The anatomy of a DQG certificate for PdCl₄²⁻, (8e, 8o)

The model geometry is planar D4h, with these bond lengths in Å: each Pd–Cl 2.31. H is the Coulomb Hamiltonian of 8 electrons in the 8 natural orbitals of a ¹Ag CASSCF/def2-SVP (core potential on Pd) solution, with 40 inner orbitals (11 ag, 2 b₁g, 2 b₂g, 4 b₃g, 8 b₁u, 8 b₂u, 5 b₃u) kept full. This finite model is defined by its integrals in double precision, and its lower bounds say nothing about the continuum.

Orbitals (D2h labels; outer means beyond the valence shells):
1 (b₃g), 2 (b₁g), 3 (b₂g), 4 (ag): Pd 4d
5 (b₃u), 6 (b₁u), 7 (b₂u), 8 (au): outer Pd f

The determinant Φ with occupations |22220000⟩ lies at −1964.5504 hartree. E is H's lowest singlet eigenvalue, in millihartree (mEh) from there, and −E will be called the correlation energy. Which spin and symmetry blocks of the D, Q and G conditions carry the lower bound, and which squares hold its slack?

Energy bounds are rounded outwards (lower ones down, upper ones up). The gaps and percentages that follow come from the printed numbers, except the channels' shares in Φ and Ψ, which are rounded to add up to 100%.

⟨H⟩ is linear in the one- and two-electron density matrices (the moments), so its minimum under conditions that every state obeys is a lower bound, here certified in interval arithmetic. The minimizing moments are called the optimum. With annihilators a, occupations n = a†a and their total N, ⟨B†B⟩ ≥ 0 for any linear combination B of monomials aa (D), a†a† (Q) or a†a (G). For aaa (T1) or a†aa (T2), the three-electron terms cancel in ⟨B†B + BB†⟩ ≥ 0. T2′ is ⟨B†B + CC†⟩ ≥ 0, where C is of type a†aa and B adds single annihilators to it. The moments are spin-invariant, and obey the sum rules ⟨X(N − 8)⟩ = ⟨XS_z⟩ = 0 for X = 1 or a†a. So the 8 electrons form 10 singlet and 18 triplet pairs, as do the 8 holes. The singlet operators are P(p,q) = (a_p↑a_q↓ + a_q↑a_p↓)/√2, P(p,p) = a_p↑a_p↓ and C(p,q) = (a†_p↑a_q↑ + a†_p↓a_q↓)/√2, and the triplets are represented by R(p,q) = a_p↑a_q↑ and M(p,q) = a†_p↑a_q↓. Each condition thus splits into a singlet and a triplet channel, which are matrices with a row for each operator.

Full CI (252 ¹Ag functions) gives a state Ψ with the leading weights |22220000⟩ 0.989, |22111100⟩ 0.0016, |21211010⟩ 0.0016, |21120110⟩ 0.00079, |12120101⟩ 0.00071, |11220011⟩ 0.00071 and occupations 1.997, 1.994, 1.994, 1.993, 0.006, 0.005, 0.005, 0.005. Ψ proves E ≤ −64.8746 and is numerically exact, so a lower bound's gap to that is its own slack. DQG gives E ≥ −71.37 in 0.09 s, a gap of 6.4954 mEh, or 10% of the correlation energy.

The multipliers found write H − L = Σ w B†B, with L the bound and w ≥ 0 in mEh, up to the sum rules and the spin average. So in Φ the squares add up to −L = 71.37 mEh. These are the largest, with the leading terms of each normalized B (all such details are uncertified).
block | terms of B that annihilate Φ | its other terms | w | ⟨B†B⟩ in Φ | product
G singlet B₃u | 0.58 C(4,5) + 0.51 C(2,7) + 0.51 C(3,6) + … | 0.06 C(5,4) + 0.06 C(6,3) + 0.06 C(7,2) − 0.05 C(8,1) | 2997 | 0.013 | 39.0
G singlet B₁u | 0.60 C(4,6) − 0.56 C(2,8) − 0.47 C(3,5) + … | 0.04 C(6,4) − 0.04 C(8,2) − 0.03 C(5,3) − 0.02 C(7,1) | 2385 | 0.0044 | 10.5
G singlet B₂u | 0.60 C(4,7) − 0.56 C(3,8) − 0.47 C(2,5) + … | 0.04 C(7,4) − 0.04 C(8,3) − 0.03 C(5,2) − 0.02 C(6,1) | 2385 | 0.0044 | 10.5
Q singlet Ag | 0.68 P†(4,4) + 0.48 P†(1,1) + 0.39 P†(2,2) + … | 0.03 P†(5,5) + 0.03 P†(6,6) + 0.03 P†(7,7) + 0.03 P†(8,8) | 755 | 0.0040 | 3.02
That is 88% of the sum.

In Ψ they add up to the gap, and the bound would be exact if every B annihilated Ψ. These are the largest there.
block | terms of B that annihilate Φ | its other terms | w | ⟨B†B⟩ in Ψ | product
Q singlet B₃u | 0.65 P†(1,8) − 0.44 P†(4,5) − 0.44 P†(2,7) + … | none above 0.01 | 586 | 0.0014 | 0.820
G triplet Ag | 0.59 M(8,8) − 0.55 M(4,4) + 0.44 M(1,1) + … | none above 0.01 | 797 | 0.00065 | 0.518
G triplet B₁g | 0.59 M(2,4) − 0.50 M(8,6) + 0.38 M(1,3) + … | none above 0.01 | 731 | 0.00048 | 0.351
G triplet B₂g | 0.59 M(3,4) − 0.50 M(8,7) + 0.38 M(1,2) + … | none above 0.01 | 731 | 0.00048 | 0.351
That is 31% of the sum.

Each channel's share of those two sums, over all its squares before rounding, and the bound without it:
channel | rows | in Φ | in Ψ | E ≥ without it | factor on the gap
D singlet | 36 | 5% | 12% | −73.42 | ×1.32
D triplet | 28 | < 1% | 20% | −71.81 | ×1.07
Q singlet | 36 | 5% | 17% | −73.79 | ×1.37
Q triplet | 28 | < 1% | < 1% | −71.37 | ×1.00
G singlet | 64 | 86% | 16% | −370 | ×47.0
G triplet | 64 | 4% | 35% | −77.76 | ×1.98

Without the G singlet, the optimum violates G, for example on orbitals 1, 3, 4 [Pd 4d] and 5, 6, 8 [outer Pd f]. Take B₁ = a†₆↑a₃↑, B₂ = a†₄↑a₅↑ and B₃ = a†₁↑a₈↑.
rounded mean of | Ψ | optimum
B₁†B₁ = n₃↑(1−n₆↑) = n₃↑ − n₃↑n₆↑ | 0.996 | 0.983
B₂†B₂ = (1−n₄↑)n₅↑ = n₅↑ − n₄↑n₅↑ | 0.002 | 0.016
B₃†B₃ = (1−n₁↑)n₈↑ = n₈↑ − n₁↑n₈↑ | 0.001 | 0.016
B₁†B₂ = a†₃↑a₆↑a†₄↑a₅↑ = −a†₃↑a†₄↑a₆↑a₅↑ | −0.022 | −0.128
B₁†B₃ = a†₃↑a₆↑a†₁↑a₈↑ = −a†₁↑a†₃↑a₈↑a₆↑ | 0.015 | 0.127
B₂†B₃ = a†₅↑a₄↑a†₁↑a₈↑ = −a†₁↑a†₅↑a₈↑a₄↑ | −0.002 | 0.000
For B = B₁ + 3B₂ − 3B₃, the last column gives ⟨B†B⟩ = 0.983 + 9×0.016 + 9×0.016 − 6×0.128 − 6×0.127 − 18×0.000 = −0.259, against 0.837 in Ψ.

Without the G triplet, the optimum violates G, for example on orbitals 2, 3, 4 [Pd 4d] and 6, 7, 8 [outer Pd f]. Take B₁ = a†₈↑a₄↓, B₂ = a†₂↑a₆↓ and B₃ = a†₃↑a₇↓.
rounded mean of | Ψ | optimum
B₁†B₁ = n₄↓(1−n₈↑) = n₄↓ − n₄↓n₈↑ | 0.9944 | 0.9945
B₂†B₂ = (1−n₂↑)n₆↓ = n₆↓ − n₂↑n₆↓ | 0.0004 | 0.0005
B₃†B₃ = (1−n₃↑)n₇↓ = n₇↓ − n₃↑n₇↓ | 0.0004 | 0.0005
B₁†B₂ = a†₄↓a₈↑a†₂↑a₆↓ = a†₂↑a†₄↓a₈↑a₆↓ | −0.0127 | −0.0208
B₁†B₃ = a†₄↓a₈↑a†₃↑a₇↓ = a†₃↑a†₄↓a₈↑a₇↓ | −0.0127 | −0.0208
B₂†B₃ = a†₆↓a₂↑a†₃↑a₇↓ = −a†₃↑a†₆↓a₇↓a₂↑ | 0.0002 | −0.0007
For B = B₁ + 15B₂ + 15B₃, the last column gives ⟨B†B⟩ = 0.9945 + 225×0.0005 + 225×0.0005 − 30×0.0208 − 30×0.0208 − 450×0.0007 = −0.3435, against 0.5024 in Ψ.

Without the Q singlet, the optimum violates Q, for example on orbitals 2 [Pd 4d] and 7 [outer Pd f]. Take B₁ = a†₇↑a†₇↓ and B₂ = a†₂↑a†₂↓.
rounded mean of | Ψ | optimum
B₁†B₁ = (1−n₇↑)(1−n₇↓) = 1 − n₇↑ − n₇↓ + n₇↑n₇↓ | 0.9953 | 0.9958
B₂†B₂ = (1−n₂↑)(1−n₂↓) = 1 − n₂↑ − n₂↓ + n₂↑n₂↓ | 0.0008 | 0.0001
B₁†B₂ = a₇↓a₇↑a†₂↑a†₂↓ = a†₂↑a†₂↓a₇↓a₇↑ | −0.0214 | −0.0311
In the last column the cross term's size exceeds the Cauchy–Schwarz limit √(0.9958×0.0001) = 0.0100. For B = B₁ + 21B₂, ⟨B†B⟩ = 0.9958 + 441×0.0001 − 42×0.0311 = −0.2663, against 0.4493 in Ψ.

Without the D singlet, the optimum violates D, for example on orbitals 4 [Pd 4d] and 6, 7 [outer Pd f]. Take B₁ = a₄↓a₄↑, B₂ = a₇↓a₇↑ and B₃ = a₆↓a₆↑.
rounded mean of | Ψ | optimum
B₁†B₁ = n₄↑n₄↓ | 0.9938 | 0.9953
B₂†B₂ = n₇↑n₇↓ | 0.0008 | 0.0006
B₃†B₃ = n₆↑n₆↓ | 0.0008 | 0.0006
B₁†B₂ = a†₄↑a†₄↓a₇↓a₇↑ | −0.0164 | −0.0230
B₁†B₃ = a†₄↑a†₄↓a₆↓a₆↑ | −0.0164 | −0.0230
B₂†B₃ = a†₇↑a†₇↓a₆↓a₆↑ | 0.0004 | −0.0008
For B = B₁ + 13B₂ + 13B₃, the last column gives ⟨B†B⟩ = 0.9953 + 169×0.0006 + 169×0.0006 − 26×0.0230 − 26×0.0230 − 338×0.0008 = −0.2683, against 0.5466 in Ψ.

Without the D triplet, the optimum violates D, for example on orbitals 3, 4 [Pd 4d] and 5, 6 [outer Pd f]. Take B₁ = a₅↑a₃↑ and B₂ = a₆↑a₄↑.
rounded mean of | Ψ | optimum
B₁†B₁ = n₃↑n₅↑ | 0.00216 | 0.00233
B₂†B₂ = n₄↑n₆↑ | 0.00161 | 0.00140
B₁†B₂ = a†₃↑a†₅↑a₆↑a₄↑ | −0.00161 | −0.00185
In the last column the cross term's size exceeds the Cauchy–Schwarz limit √(0.00233×0.00140) = 0.00181. For B = 3B₁ + 4B₂, ⟨B†B⟩ = 9×0.00233 + 16×0.00140 − 24×0.00185 = −0.00103, against 0.00656 in Ψ.

Dropping a single symmetry block of G gives these lower bounds, and factors on the gap.
symmetry | rows | singlet | triplet
Ag | 8 | −71.37 (×1.00) | −72.47 (×1.17)
B₁g | 8 | −71.94 (×1.09) | −71.80 (×1.07)
B₂g | 8 | −71.94 (×1.09) | −71.80 (×1.07)
B₃g | 8 | −71.67 (×1.05) | −72.32 (×1.15)
Au | 8 | −77.64 (×1.97) | −74.56 (×1.49)
B₁u | 8 | −111.3 (×7.15) | −73.18 (×1.28)
B₂u | 8 | −111.3 (×7.15) | −73.18 (×1.28)
B₃u | 8 | −357 (×45.0) | −72.76 (×1.21)

Adding three-index channels to DQG, one at a time:
added | rows | E ≥ | gap closed | seconds
T1 doublet | 168 | −66.92 | 69% | 0.2
T1 quartet | 56 | −69.67 | 26% | 0.2
T2′ doublet | 520 | −64.8953 | 99.7% | 0.5
T2′ quartet | 224 | −66.528 | 75% | 0.2
all four | 968 | −64.8953 | 99.7% | 0.8